A particle in a floor plan of ten rectangles

· · A B ·
C D E F G
H · I · ·
J · · · ·

The columns are 2, 2, 4, 2 and 1 wide, and the rows, from the top, 1, 2, 4 and 2 high. Bound the lowest eigenvalue λ of the continuum −∇² in the lettered region, with ψ = 0 on its walls. Where is the coarse lower bound's slack?

Bounds are rounded outwards (lower ones down, upper ones up). Gaps come from the printed bounds.

Enlarging the region lowers λ, so the enclosing 11×9 box gives λ ≥ π²(1/121 + 1/81) ≥ 0.2034. Rounding it into a disc of the same area 56 also lowers it (Faber–Krahn), so λ ≥ 2.4048²π/56 ≥ 0.3244. Along a wall-to-wall chord of length ℓ, the kinetic energy is at least π²/ℓ² per unit probability. Summed over the axis-parallel chords through a point, 1/ℓ² is 1/121 + 1/64 = 185/7744 in C; 1/121 + 1/49 = 170/5929 in E; 1/49 + 1/36 = 85/1764 in A; 1/49 + 1/16 = 65/784 in I; 1/121 + 1/9 = 130/1089 in F; 1/36 + 1/9 = 5/36 in B; and no less in D, G, H and J. So λ ≥ 185π²/7744 ≥ 0.2357.

The inscribed 4×7 rectangle AEI gives λ ≤ 65π²/784 ≤ 0.8183. A better trial state mixes the normalized ground states of three rectangles, each extended by zero: u₁ on AEI (4×7, level 0.8183), u₂ on ABEF (6×3, level 1.371) and u₃ on CDEFG (11×2, level 2.549). Where they overlap, (∫uᵢuⱼ, ∫∇uᵢ·∇uⱼ) is (0.403, 0.192) for u₁u₂; (0.384, 0.109) for u₁u₃; (0.646, 0.762) for u₂u₃. These are rounded to the safe side, and ψ = 10u₁ + 2u₂ + u₃ has ∫ψ² ≥ 131.384 and ∫|∇ψ|² ≤ 102.771, so λ ≤ 0.7823.

Hersch's method gives each shared edge its own number p, and adds p∫ψ² over that edge to the energy on one side and −p∫ψ² on the other, which changes nothing in total. Each rectangle then separates into intervals with these Robin coefficients at their ends (∞ at walls), and λ is at least the lowest rectangle's level. The table gives each interval's two coefficients and its ground state, with rounded constants and coordinates measured within the rectangle, and adds up the exact levels, each rounded down.

rectangle | x ends: ground state | y ends: ground state | level ≥
A | (∞, 0.41): sin(0.552x) | (−0.87, ∞): sin(0.616(1−y)) | 0.305 + 0.380 = 0.685
B | (−0.41, ∞): sin(0.361(2−x)) | (−0.81, ∞): sin(0.741(1−y)) | 0.130 + 0.548 = 0.678
C | (∞, −0.93): sinh(0.876x) | (1.34, ∞): sin(1.20(2−y)) | −0.767 + 1.451 = 0.684
D | (0.93, −1.33): cosh(1.33x + 0.86) | (∞, ∞): sin(πy/2) | −1.776 + 2.467 = 0.691
E | (1.33, 0.76): sin(0.536x + 0.38) | (0.18, 0.87): cos(0.618y − 0.28) | 0.287 + 0.382 = 0.669
F | (−0.76, 1.53): sinh(0.732(2−x) + 0.52) | (∞, 0.81): sin(1.10y) | −0.536 + 1.214 = 0.678
G | (−1.53, ∞): sinh(1.33(1−x)) | (∞, ∞): sin(πy/2) | −1.769 + 2.467 = 0.698
H | (∞, ∞): sin(πx/2) | (1.35, −1.34): sinh(1.34y + 2.8) | 2.467 − 1.796 = 0.671
I | (∞, ∞): sin(πx/4) | (∞, −0.18): sin(0.223y) | 0.616 + 0.049 = 0.665
J | (∞, ∞): sin(πx/2) | (∞, −1.35): sinh(1.34y) | 2.467 − 1.789 = 0.678

Hence λ ≥ 0.665, set by I. Subdividing tightens this. Each row below uses the optimal p on its grid for the lower bound, and Rayleigh–Ritz with piecewise biquadratic functions for the upper one. Graded parts grow as 1:3:5:… from both ends.

parts per side | numbers p | functions | lower | upper | gap/upper | time
1 | 10 | 21 | 0.669 | 0.728 | 8.1% | 7 ms
2 equal | 60 | 121 | 0.677 | 0.721 | 6.1% | 20 ms
4 equal | 280 | 561 | 0.693 | 0.715 | 3.1% | 40 ms
8 equal | 1200 | 2401 | 0.7032 | 0.7131 | 1.4% | 0.1 s
8 graded | 1200 | 2401 | 0.7077 | 0.7121 | 0.62% | 0.1 s
16 graded | 4960 | 9921 | 0.7106 | 0.7119 | 0.18% | 0.6 s

The certificate's 0.665 closes 88% of the gap between Faber–Krahn's 0.3244 and the upper bound 0.7119.

With undivided rectangles, the best p makes all 10 levels equal, and their Lagrange multipliers act as probabilities. On the best trial state the 10 inequalities have a total slack of 0.7119 − 0.669 ≈ 0.043. The shares, uncertified, are:

rectangle | multiplier | trial probability | slack
E | 48.8% | 47.8% | 75.2%
I | 42.5% | 45.4% | 10.5%
A | 3.6% | 3.5% | 4.3%
F | 3.5% | 2.3% | 6.8%
D | 0.9% | 0.6% | 2.9%
B | 0.7% | 0.4% | 0.1%
the other four together | <0.1% | <0.1% | 0.2%